Be³⁺ at 3 bohr from a metal, m = 1: a lower bound from the local energy, built term by term

An electron is kept in z > 0 by a hard wall, and is at distance b from a nucleus B of charge 4, fixed on the z axis at z = 3. Its distance from B's mirror image A is a. The medium behind the wall gives each charge an image of −1 times that charge. E is the lowest level with angular momentum 1 about the z axis. In atomic units, without the constant Coulomb energy between A and B,
  H = −∇²/2 + V, with V = 4/a − 4/b − 1/(4z).
A large variational calculation gives E ≈ −1.42927 (computed), and the continuum for this symmetry starts at −0.03125. The task is to prove a lower bound without a basis set.

Use the prolate spheroidal coordinates λ = (a + b)/6 and μ = (a − b)/6, and let p = λ² − μ², so that λ ≥ 1, 0 ≤ μ ≤ 1 and V = −1/(12λμ) − 8μ/(3p). The lowest state is unique and has no nodes beyond those that its symmetry forces, so it is χ times a function of λ and μ, where χ = x + iy. As ∇²χ = 0, ∇²(χf) = χΔf, where Δf = ∇²f + 2∇χ·∇f/χ. Then
  |∇λ|² = (λ² − 1)/(9p), |∇μ|² = (1 − μ²)/(9p), ∇λ·∇μ = 0, Δλ = 4λ/(9p), Δμ = −4μ/(9p).

The local energy of φ = χ exp(−S) is
  W = Hφ/φ = V + ΔS/2 − |∇S|²/2.
For any state ψ of this form, integration by parts gives ⟨ψ|H − W|ψ⟩ = ∫|∇ψ − ψ∇φ/φ|²/2 ≥ 0, so E ≥ inf W (Barta's inequality). Here S must be finite inside the region. It may have cusps, but no kink across a surface, which would add a delta function to W. W is concave in the coefficients of S, so optimizing them is a convex problem with one constraint for each configuration, and only a few constraints are active. Adding a multiple of f to S changes W at the rate Δf/2 − ∇S·∇f. It can raise the best bound by at most its coefficient times the sum of these rates, weighted by the active constraints' Lagrange multipliers. Limits are for ε → 0⁺. Where W diverges, the constraint is that its leading coefficient is not negative, and the rates are those of that coefficient. The rates use the printed coefficients. Multipliers and optimized values are only computed. The multipliers add up to 1, apart from those where W diverges, and negligible ones are left out. “Proved” means that W ≥ the bound, with its denominators cleared, was verified rigorously for all configurations by Bernstein subdivision. Proved bounds are rounded down, and the gaps and their percentages come from the bounds and E as printed.

Start with S = αλ + βμ + γ ln(λμ), for which
  W = −γ(λ² − 1)/(18λ²p) − γ(1 − μ²)/(18μ²p) − 1/(12λμ) + 2αλ/(9p) − 2(β + 12)μ/(9p) − (γ/λ + α)²(λ² − 1)/(18p) − (1 − μ²)(γ/μ + β)²/(18p).
With γ = −0.15, β = −6.17 and α = 5.83, E ≥ −2.14 is proved, which leaves a gap of 0.71 to the computed E.
At the optimum, the active constraints are:
  (1) λ = 1/ε + 1, μ = 0.167ε (far away): multiplier 0.64
  (2) λ = 1, μ = 0.08 (between A and B, 2.8 from B): multiplier 0.36
  (3) λ = 1 + ε, μ = 1 (at B): εW → α/9 − β/9 − 4/3, multiplier 2.9
Constraint (2) lies on λ = 1, where
  W = −γ/(18μ²) − 1/(12μ) + 2α/(9(1 − μ²)) − 2(β + 12)μ/(9(1 − μ²)) − (γ/μ + β)²/18.

Each new term comes from a scan of simple ones, with constants sized from the variational wave function. Every candidate in turn is added, with all the coefficients roughly optimized, and one is picked by how much of the gap it closes, with a penalty for a long Δf. The other candidates shown are sampled afterwards, favouring those that gain, but leaving out any that beat it or nearly tie. Pairs of the candidates shown are tried too, though some may be skipped. A pair is kept only if it looks clearly better than those tried that include the term picked and have no tiny coefficient. The search also tries dropping a term that it added earlier, or changing any constant in it. These tries are reported only when they are adopted.

Round 1. About 55 candidates are tried for a term δf, including these:
  f = ln(λ), Δf = (1/λ² + 3)/(9p).
  f = ln(λ² + μ²), Δf = 2(2 + 3λ² + 3μ²)/(9(λ² + μ²)²).
  f = 1/λ, Δf = −2(1/λ³ + 1/λ)/(9p).
  f = λ², Δf = 2(5λ² − 1)/(9p). It makes ε²W → −2δ²/9 at λ = 1/ε + 1, μ = 1, so δ = 0.
  f = ln(1 + λμ), Δf = (μ² − λ²)/(9p(1 + λμ)²).
  f = ln(1 + λ − μ), Δf = (4(λ + μ)/(1 + λ − μ) + (μ² − λ²)/(1 + λ − μ)²)/(9p).
With all the coefficients optimized again:
  f | rates at (1), (2), (3) | weighted sum | best δ | bound
  ln(λ) | 0, 0.22, 0.11 | 0.40 | 2.2 | −1.73
  ln(λ² + μ²) | 0, 0.69, 0 | 0.25 | 0.33 | −2.06
  1/λ | 0, −0.22, −0.11 | −0.40 | −1.4 | −1.73
  ln(1 + λμ) | 0.045, 0.78, 0 | 0.31 | 4.0 | −1.51
  ln(1 + λ − μ) | 0, −0.35, 0.22 | 0.51 | 2.2 | −1.52
Keep ln(1 + λμ), so that S = αλ + βμ + γ ln(λμ) + δ ln(1 + λμ).
With δ = 4, γ = −0.34, β = −7.86 and α = 4.41, E ≥ −1.51 is proved, which leaves a gap of 0.081.
At the optimum, the active constraints are:
  (1) λ = 1.36, μ = 1 (on the axis, 1.1 from B): multiplier 0.42
  (2) λ = 1, μ = 0.78 (between A and B, 0.66 from B): multiplier 0.36
  (3) λ = 1/ε + 1, μ = 0.38ε (far away): W → −α²/18 − 1250γ²/3249 − 2500γδ/11799 − 1250δ²/42849 − 1250γ/3249 − 1250δ/42849 − 25/114, multiplier 0.18
  (4) λ = 1, μ = 0.12 (between A and B, 2.6 from B): multiplier 0.04
Constraint (1) lies on μ = 1, where
  W = −γ/(18λ²) − 1/(12λ) − δ/(18(1 + λ)²) − 2(β + 12)/(9(λ² − 1)) + 2αλ/(9(λ² − 1)) − (γ/λ + α + δ/(1 + λ))²/18.

Round 2. About 50 candidates are tried for a term ηf, including these:
  f = ln(1.05 − μ), Δf = (4μ/(1.05 − μ) − (1 − μ²)/(1.05 − μ)²)/(9p).
  f = 1/(0.5 + λ + μ), Δf = (4(μ − λ)/(0.5 + λ + μ)² + 2(λ² − μ²)/(0.5 + λ + μ)³)/(9p).
  f = 1/(2 + λ + μ), Δf = (4(μ − λ)/(2 + λ + μ)² + 2(λ² − μ²)/(2 + λ + μ)³)/(9p).
  f = ln(1.2 − μ), Δf = (4μ/(1.2 − μ) − (1 − μ²)/(1.2 − μ)²)/(9p).
  f = μ³/λ, Δf = 2(3μ/λ − μ³/λ³ − 10μ³/λ)/(9p).
With all the coefficients optimized again:
  f | rates at (1), (2), (3), (4) | weighted sum | best η | bound
  ln(1.05 − μ) | 5.2, −1.6, 0, −0.89 | 1.6 | 0.016 | −1.501
  1/(0.5 + λ + μ) | 0.073, −0.14, 0, −0.35 | −0.034 | −3.0 | −1.453
  1/(2 + λ + μ) | 0.031, −0.054, 0, −0.098 | −0.010 | −10 | −1.450
  ln(1.2 − μ) | 1.3, −0.86, 0, −0.76 | 0.21 | 0.067 | −1.501
  μ³/λ | −0.373, 0.409, 0, 0.0726 | −0.0065 | no gain (meaning under about 1% of what is left to gain)
Keep 1/(2 + λ + μ), so that S = αλ + βμ + γ ln(λμ) + δ ln(1 + λμ) + η/(2 + λ + μ).
With η = −10.4, δ = 1.6, γ = −0.3, β = −7.31 and α = 4.815, E ≥ −1.451 is proved, which leaves a gap of 0.022.
At the optimum, the active constraints are:
  (1) λ = 1.178, μ = 0.86 (0.95 from B): multiplier 0.93
  (2) λ = 1.15, μ = 0.1 (3.2 from B): multiplier 0.04
  (3) λ = 1/ε + 1, μ = 0.4ε (far away): W → −α²/18 − 25γ²/72 − 25γδ/126 − 25δ²/882 − 25γ/72 − 25δ/882 − 5/24, multiplier 0.03

Round 3. About 45 candidates are tried for a term ζf, including these:
  f = ln(2 − μ²), Δf = (2(5μ² − 1)/(2 − μ²) + 4(μ⁴ − μ²)/(2 − μ²)²)/(9p).
  f = ln(1 + λ² − μ²), Δf = (4(λ² − μ² − λ⁴ + μ⁴)/(1 + λ² − μ²)² − 2(2 − 5λ² − 5μ²)/(1 + λ² − μ²))/(9p).
  f = μ²/(0.5 + μ²), Δf = (2(1 − 5μ²)/(0.5 + μ²) + 2(9μ⁴ − 5μ²)/(0.5 + μ²)² + 8(μ⁴ − μ⁶)/(0.5 + μ²)³)/(9p).
  f = μ³/λ.
  f = ln(0.2 + μ²), Δf = (2(1 − 5μ²)/(0.2 + μ²) + 4(μ⁴ − μ²)/(0.2 + μ²)²)/(9p).
  f = μ²/λ², Δf = 2(1/λ² − 3μ²/λ⁴ − 6μ²/λ²)/(9p).
  f = μ⁶, Δf = 2(5μ⁴ − 9μ⁶)/(3p).
With all the coefficients optimized again:
  f | rates at (1), (2), (3) | weighted sum | best ζ | bound
  ln(2 − μ²) | −0.045, −0.11, 0 | −0.046 | −0.18 | −1.4443
  ln(1 + λ² − μ²) | −0.036, −0.053, 0 | −0.036 | −0.10 | −1.4469
  μ²/(0.5 + μ²) | −0.033, 0.39, 0 | −0.015 | −0.94 | −1.4377
  μ³/λ | 0.074, 0.038, 0 | 0.070 | 0.11 | −1.4441
  ln(0.2 + μ²) | −0.070, 0.96, 0 | −0.027 | −0.63 | −1.4346
  μ²/λ² | 0.068, 0.16, 0 | 0.070 | 0.024 | −1.4487
  μ⁶ | 0.30, 0.00016, 0 | 0.28 | 0.034 | −1.4418
Keep ln(0.2 + μ²), so that S = αλ + βμ + γ ln(λμ) + δ ln(1 + λμ) + η/(2 + λ + μ) + ζ ln(0.2 + μ²).
With ζ = −0.62, η = −11.3, δ = 1.42, γ = −0.246, β = −6.24 and α = 4.754, E ≥ −1.4348 is proved, which leaves a gap of 0.0055.
At the optimum, the active constraints are:
  (1) λ = 1.182, μ = 0.87 (0.94 from B): multiplier 0.88
  (2) λ = 1.16, μ = 0.3 (2.6 from B): multiplier 0.1
  (3) λ = 1/ε + 1, μ = 0.32ε (far away): W → −α²/18 − 625γ²/1152 − 625γδ/2376 − 625δ²/19602 − 625γ/1152 − 625δ/19602 − 25/96, multiplier 0.02

Round 4. About 30 candidates are tried for a term κf, including these:
  f = 1/λ², Δf = −2(3/λ⁴ + 1/λ²)/(9p).
  f = λμ³, Δf = 2λ(3μ − 7μ³)/(9p).
  f = μ⁴, Δf = 4(3μ² − 7μ⁴)/(9p).
  f = μ³/λ.
  f = 1/λ.
  f = μ⁴/λ², Δf = 2(2μ²/λ² − μ⁴/λ⁴ − 5μ⁴/λ²)/(3p).
With all the coefficients optimized again:
  f | rates at (1), (2), (3) | weighted sum | best κ | bound
  1/λ² | 0.097, 0.015, 0 | 0.087 | 0.033 | −1.4325
  λμ³ | 0.019, 0.22, 0 | 0.039 | 0.021 | −1.4344
  μ⁴ | 0.078, 0.091, 0 | 0.078 | 0.018 | −1.4337
  μ³/λ | 0.034, 0.17, 0 | 0.047 | 0.029 | −1.4337
  1/λ | 0.036, −0.0011, 0 | 0.032 | 0.11 | −1.4323
  μ⁴/λ² | 0.11, 0.068, 0 | 0.10 | 0.011 | −1.4337
Keep 1/λ, so that S = αλ + βμ + γ ln(λμ) + δ ln(1 + λμ) + η/(2 + λ + μ) + ζ ln(0.2 + μ²) + κ/λ.
With κ = 0.1, ζ = −0.72, η = −12.3, δ = 1.51, γ = −0.22, β = −6.1998 and α = 4.7062, E ≥ −1.4324 is proved, which leaves a gap of 0.0031.
At the optimum, the active constraints are:
  (1) λ = 1.244, μ = 0.86 (1.2 from B): multiplier 0.832
  (2) λ = 1.266, μ = 0.47 (2.4 from B): multiplier 0.06
  (3) λ = 1, μ = 0.43 (between A and B, 1.7 from B): multiplier 0.05
  (4) λ = 1, μ = 0.93 (between A and B, 0.21 from B): multiplier 0.05
  (5) λ = 1/ε + 1, μ = 0.3ε (far away): W → −α²/18 − 50γ²/81 − 100γδ/351 − 50δ²/1521 − 50γ/81 − 50δ/1521 − 5/18, multiplier 0.008

Round 5. About 25 candidates are tried for a term νf, including these:
  f = μ²/λ, Δf = 2(1/λ − μ²/λ³ − 6μ²/λ)/(9p).
  f = μ⁴.
  f = ln(0.3 + λ² − μ²), Δf = (4(λ² − μ² − λ⁴ + μ⁴)/(0.3 + λ² − μ²)² − 2(2 − 5λ² − 5μ²)/(0.3 + λ² − μ²))/(9p).
  f = μ⁶.
  f = λμ⁴, Δf = 4λ(μ² − 2μ⁴)/(3p).
  f = 1/(0.1 + λ − μ), Δf = (2(λ² − μ²)/(0.1 + λ − μ)³ − 4(λ + μ)/(0.1 + λ − μ)²)/(9p).
The rates are left out, because not all their weighted sums are reliable.
With all the coefficients optimized again:
  f | best ν | bound
  μ²/λ | −0.017 | −1.4322
  μ⁴ | 0.023 | −1.4316
  ln(0.3 + λ² − μ²) | 0.0014 | −1.4322
  μ⁶ | 0.0074 | −1.4318
  λμ⁴ | 0.013 | −1.4314
  1/(0.1 + λ − μ) | −0.00022 | −1.4322
Keep λμ⁴, so that S = αλ + βμ + γ ln(λμ) + δ ln(1 + λμ) + η/(2 + λ + μ) + ζ ln(0.2 + μ²) + κ/λ + νλμ⁴.
With ν = 0.013, κ = 0.09, ζ = −0.606, η = −12.2, δ = 1.47, γ = −0.235, β = −6.3993 and α = 4.729, E ≥ −1.4315 is proved, which leaves a gap of 0.0022.
The search went further, but those steps are left out, as each gained little or was not proved.

In all, S = 4.729λ − 6.3993μ − 0.235 ln(λμ) + 1.47 ln(1 + λμ) − 12.2/(2 + λ + μ) − 0.606 ln(0.2 + μ²) + 0.09/λ + 0.013λμ⁴
gives E ≥ −1.4315. The gap is 0.31% of the first one, and 0.16% of the binding energy. Optimized, all the terms give −1.4314, and leaving out one that was added earlier would give:
  without ln(1 + λμ): −1.501
  without 1/(2 + λ + μ): −1.470
  without ln(0.2 + μ²): −1.4425
  without 1/λ: −1.4338